A rank-one comparison for the transverse-field Ising model on a tree of five sites

Each site has a spin ½ with Pauli matrices X, Y, Z, and a string is a product of these. Enclose the lowest eigenvalue E₀ of
  (a) H = 2Z₁Z₂ + 2Z₂Z₃ + 2Z₂Z₄ + 2Z₄Z₅ − 5X₁ − 5X₂ − 5X₃ − 6X₄ − 6X₅
  (b) H = −2Z₁Z₂ − 2Z₂Z₃ − Z₂Z₄ − 2Z₄Z₅ − 6X₁ − 6X₂ − 6X₃ − 5X₄ − 6X₅
  (c) H = −2Z₁Z₂ − 2Z₂Z₃ − 2Z₂Z₄ − Z₄Z₅ − 6X₁ − 5X₂ − 6X₃ − 6X₄ − 6X₅

Bounds, including intermediate ones, are rounded outwards (lower ones down, upper ones up). Percentages come from the rounded numbers as printed.

(a) Write H = T + V, with T the field. Flipping all spins changes neither. In the Z basis and in binary order from all up, with the first spin kept up, V = 8, 4, 0, 4, 4, 0, −4, 0, −4, −8, −4, 0, 0, −4, 0, 4. Adding the two minima gives E₀ ≥ −27 − 8 = −35.

By Perron–Frobenius the ground state is even under that flip, and an even excitation of T's ground state φ reverses at least two X's. In the even sector, T's lowest level is −27 and its next is Δ = 2(5 + 5) = 20 higher, so there T ≥ −7 − 20|φ⟩⟨φ|. With D = V + 20.82, this gives H + 27.82 ≥ D − Δ|φ⟩⟨φ|. As D is positive, the right side is nonnegative just when ⟨φ|D⁻¹|φ⟩ ≤ 1/Δ, and φ weights all configurations equally. Counting equal values of V together, 16⟨φ|D⁻¹|φ⟩ is
  1/12.82 + 4/16.82 + 6/20.82 + 4/24.82 + 1/28.82 ≤ 0.7999 ≤ 16/20,
which proves E₀ ≥ −27.82.

For an upper bound, take these blocks side by side (unnormalized, with Z = 1 on ↑):
  4|↑↑↑⟩ + 5|↑↑↓⟩ + 6|↑↓↑⟩ + 5|↑↓↓⟩ + 5|↓↑↑⟩ + 6|↓↑↓⟩ + 5|↓↓↑⟩ + 4|↓↓↓⟩ on sites 1, 2 and 3, with ⟨X₁⟩ = ⟨X₃⟩ = 50/51, ⟨X₂⟩ = 49/51, ⟨Z₂⟩ = 0, ⟨Z₁Z₂⟩ = ⟨Z₂Z₃⟩ = −10/51
  5|↑↑⟩ + 6|↑↓⟩ + 6|↓↑⟩ + 5|↓↓⟩ on sites 4 and 5, with ⟨X₄⟩ = ⟨X₅⟩ = 60/61, ⟨Z₄⟩ = 0, ⟨Z₄Z₅⟩ = −11/61
A term's mean is the product of its parts' means in the blocks. This gives ⟨H⟩ = 2·(−10/51) + 2·(−10/51) + 2·(−11/61) − 5·(50/51) − 5·(49/51) − 5·(50/51) − 6·(60/61) − 6·(60/61) ≤ −27.5560.

Hence −27.82 ≤ E₀ ≤ −27.5560, a gap of 47% of the trial energy's depth below the lowest level of the field alone (at −27). Numerically (uncertified) E₀ ≈ −27.7548, so the upper bound has 75% of the slack.

(b) Now V = −7, −3, −1, −5, −3, 1, 3, −1, 3, 7, 5, 1, −1, 3, 1, −3. Adding the two minima gives E₀ ≥ −29 − 7 = −36.

In the even sector, T's lowest level is −29 and its next is Δ = 2(5 + 6) = 22 higher, so there T ≥ −7 − 22|φ⟩⟨φ|. With D = V + 22.6, this gives H + 29.6 ≥ D − Δ|φ⟩⟨φ|. Then 16⟨φ|D⁻¹|φ⟩ is
  1/15.6 + 1/17.6 + 3/19.6 + 3/21.6 + 3/23.6 + 3/25.6 + 1/27.6 + 1/29.6 ≤ 0.7272 ≤ 16/22,
which proves E₀ ≥ −29.6.

For an upper bound, take these blocks side by side:
  7|↑↑↑⟩ + 6|↑↑↓⟩ + 5|↑↓↑⟩ + 6|↑↓↓⟩ + 6|↓↑↑⟩ + 5|↓↑↓⟩ + 6|↓↓↑⟩ + 7|↓↓↓⟩ on sites 1, 2 and 3, with ⟨X₁⟩ = ⟨X₃⟩ = 72/73, ⟨X₂⟩ = 71/73, ⟨Z₂⟩ = 0, ⟨Z₁Z₂⟩ = ⟨Z₂Z₃⟩ = 12/73
  5|↑↑⟩ + 4|↑↓⟩ + 4|↓↑⟩ + 5|↓↓⟩ on sites 4 and 5, with ⟨X₄⟩ = ⟨X₅⟩ = 40/41, ⟨Z₄⟩ = 0, ⟨Z₄Z₅⟩ = 9/41
This gives ⟨H⟩ = −2·(12/73) − 2·(12/73) − 2·(9/41) − 6·(72/73) − 6·(71/73) − 6·(72/73) − 5·(40/41) − 6·(40/41) ≤ −29.4994.

Hence −29.6 ≤ E₀ ≤ −29.4994, a gap of 20% of the trial energy's depth below the lowest level of the field alone (at −29). Numerically E₀ ≈ −29.5611, so the upper bound has 61% of the slack.

(c) Now V = −7, −5, −1, −3, −3, −1, 3, 1, 5, 7, 3, 1, 1, 3, −1, −3. Adding the two minima gives E₀ ≥ −29 − 7 = −36.

In the even sector, T's lowest level is −29 and its next is Δ = 2(5 + 6) = 22 higher, so there T ≥ −7 − 22|φ⟩⟨φ|. With D = V + 22.6, this gives H + 29.6 ≥ D − Δ|φ⟩⟨φ|. Then 16⟨φ|D⁻¹|φ⟩ is
  1/15.6 + 1/17.6 + 3/19.6 + 3/21.6 + 3/23.6 + 3/25.6 + 1/27.6 + 1/29.6 ≤ 0.7272 ≤ 16/22,
which proves E₀ ≥ −29.6.

For an upper bound, take these blocks side by side:
  |↑⟩ + |↓⟩ on site 1, with ⟨X₁⟩ = 1, ⟨Z₁⟩ = 0
  6|↑↑↑⟩ + 5|↑↑↓⟩ + 5|↑↓↑⟩ + 4|↑↓↓⟩ + 4|↓↑↑⟩ + 5|↓↑↓⟩ + 5|↓↓↑⟩ + 6|↓↓↓⟩ on sites 2, 3 and 4, with ⟨X₂⟩ = 49/51, ⟨Z₂⟩ = ⟨Z₄⟩ = 0, ⟨X₃⟩ = ⟨X₄⟩ = 50/51, ⟨Z₂Z₃⟩ = ⟨Z₂Z₄⟩ = 10/51
  |↑⟩ + |↓⟩ on site 5, with ⟨X₅⟩ = 1, ⟨Z₅⟩ = 0
This gives ⟨H⟩ = −2·(10/51) − 2·(10/51) − 6 − 5·(49/51) − 6·(50/51) − 6·(50/51) − 6 = −499/17 ≤ −29.3529.

Hence −29.6 ≤ E₀ ≤ −29.3529, a gap of 70% of the trial energy's depth below the lowest level of the field alone (at −29). Numerically E₀ ≈ −29.5906, so the upper bound has 96% of the slack.